Glauber dynamics of the Ising ferromagnet in a field on the square lattice

Every site of the square lattice (each site has 4 neighbours) has a spin + or −. A configuration's weight has a factor 2 per bond with equal spins and 5 per +. At rate 1 each site is redrawn given the rest. Bound the generator's least nonzero decay rate Δ, for all large periodic systems whose sides are multiples of 6 cells.

All bounds and ranges are rounded outwards (lower limits down, upper ones up). The percentage width comes from the printed bounds.

Dobrushin's bound. A one-site difference between two coupled copies heals at rate 1. It spreads to a neighbour no faster than its influence, the total variation by which it changes that neighbour's law. So Δ ≥ 1 − Σ influence. Throughout, outside neighbours are treated as independent, even if shared or adjacent, which only adds cases. A site's law, as one neighbour (the partner) changes, with one row for each value of its odds:
other neighbours | odds +:− without the partner | P(+) if the partner is +, − | influence
+++ | 40:1 | 80/81, 20/21 | 20/567
++− | 10:1 | 20/21, 5/6 | 5/42
+−− | 5:2 | 5/6, 5/9 | 5/18
−−− | 5:8 | 5/9, 5/21 | 20/63
Here 1 − (4·20/63) is −17/63, so it fails.

Pairs. Minus the generator is a sum H of projectors hₓ = 1 − (conditional average over site x), which commute unless adjacent, so H² ≥ H + Σ{h,h′} over bonds. Also {h,h′} ≥ −c(h + h′), with c the two sites' maximal correlation given the rest. The largest distinct values:
their odds without each other | joint weights | c²
5:8, 5:8 | [[25,20], [20,64]] | 1200²/(45·84·45·84) = 400/3969
So the largest c equals the largest influence, and this gains nothing on Dobrushin.

The coefficient of h may depend on the other sites, which h leaves alone. An exact check shows {h,h′} + ah + a′h′ ≥ 0 with these a, listed by the site's odds without its partner, for partner +, −:
40:1 → 0.219, −0.038; 10:1 → 0.304, −0.003; 5:2 → 0.44, 0.088; 5:8 → 0.611, 0.219
Over its bonds, a site's a add up to 4·0.219 = 0.876 amid ++++; −0.038 + 3·0.304 = 0.874 amid +++−; −2·0.003 + 2·0.44 = 0.874 amid ++−−; 3·0.088 + 0.611 = 0.875 amid +−−−; 4·0.219 = 0.876 amid −−−−. The largest possible sum is 0.876, so Δ ≥ 0.124.

Clusters. A semidefinite program shares the products in H² among the bonds and the connected sets of k sites, so that each set's Σb{h,h′} + Σah is ≥ 0 for every boundary. Then Δ ≥ 1 − Σa, summed over the sets that contain a site.
k | shapes | boundary cases | Δ ≥ (each a constant) | Δ ≥ (each a depends on the neighbours) | unknowns in the latter | seconds
2 | 1 | 10 | fails (≈ −0.27) | 0.127 | 8 | 0.01
3 | 1 | 40 | fails (≈ −0.24) | 0.280 | 27 | 0.07
4 | 3 | 149 | fails (≈ −0.15) | 0.447 | 61 | 0.9
5 | 4 | 663 | fails (≈ −0.030) | 0.594 | 153 | 29
Without the positive products of non-neighbours, k = 5 gives 0.202.

Upper bound. Δ ≤ ⟨H²⟩/⟨H⟩ for any test function. Take Σεₓuₓ, with u = 1, −1 on +, − and ε of one sign. With dₓ = hₓuₓ, the ratio is 1 + 2Σ_bonds Re(ε*ε′)⟨dd′⟩/Σ_sites |ε|²⟨d²⟩. Each average lies between its extremes over all boundary conditions of a surrounding patch:
patch | ⟨d²⟩ | ⟨dd′⟩ | Δ ≤
8 sites (0.01 s) | 0.056 to 0.214 | −0.0478 to −0.0022 | 0.959
10 sites (0.02 s) | 0.056 to 0.129 | −0.0199 to −0.0022 | 0.932
14 sites (0.03 s) | 0.0567 to 0.0879 | −0.00616 to −0.00223 | 0.899
20 sites (0.4 s) | 0.0568 to 0.0625 | −0.00331 to −0.00224 | 0.857
Per cell, the last is 1 + (−4·0.00224)/(0.0625). So 0.594 ≤ Δ ≤ 0.857, a width of 31% of the upper bound.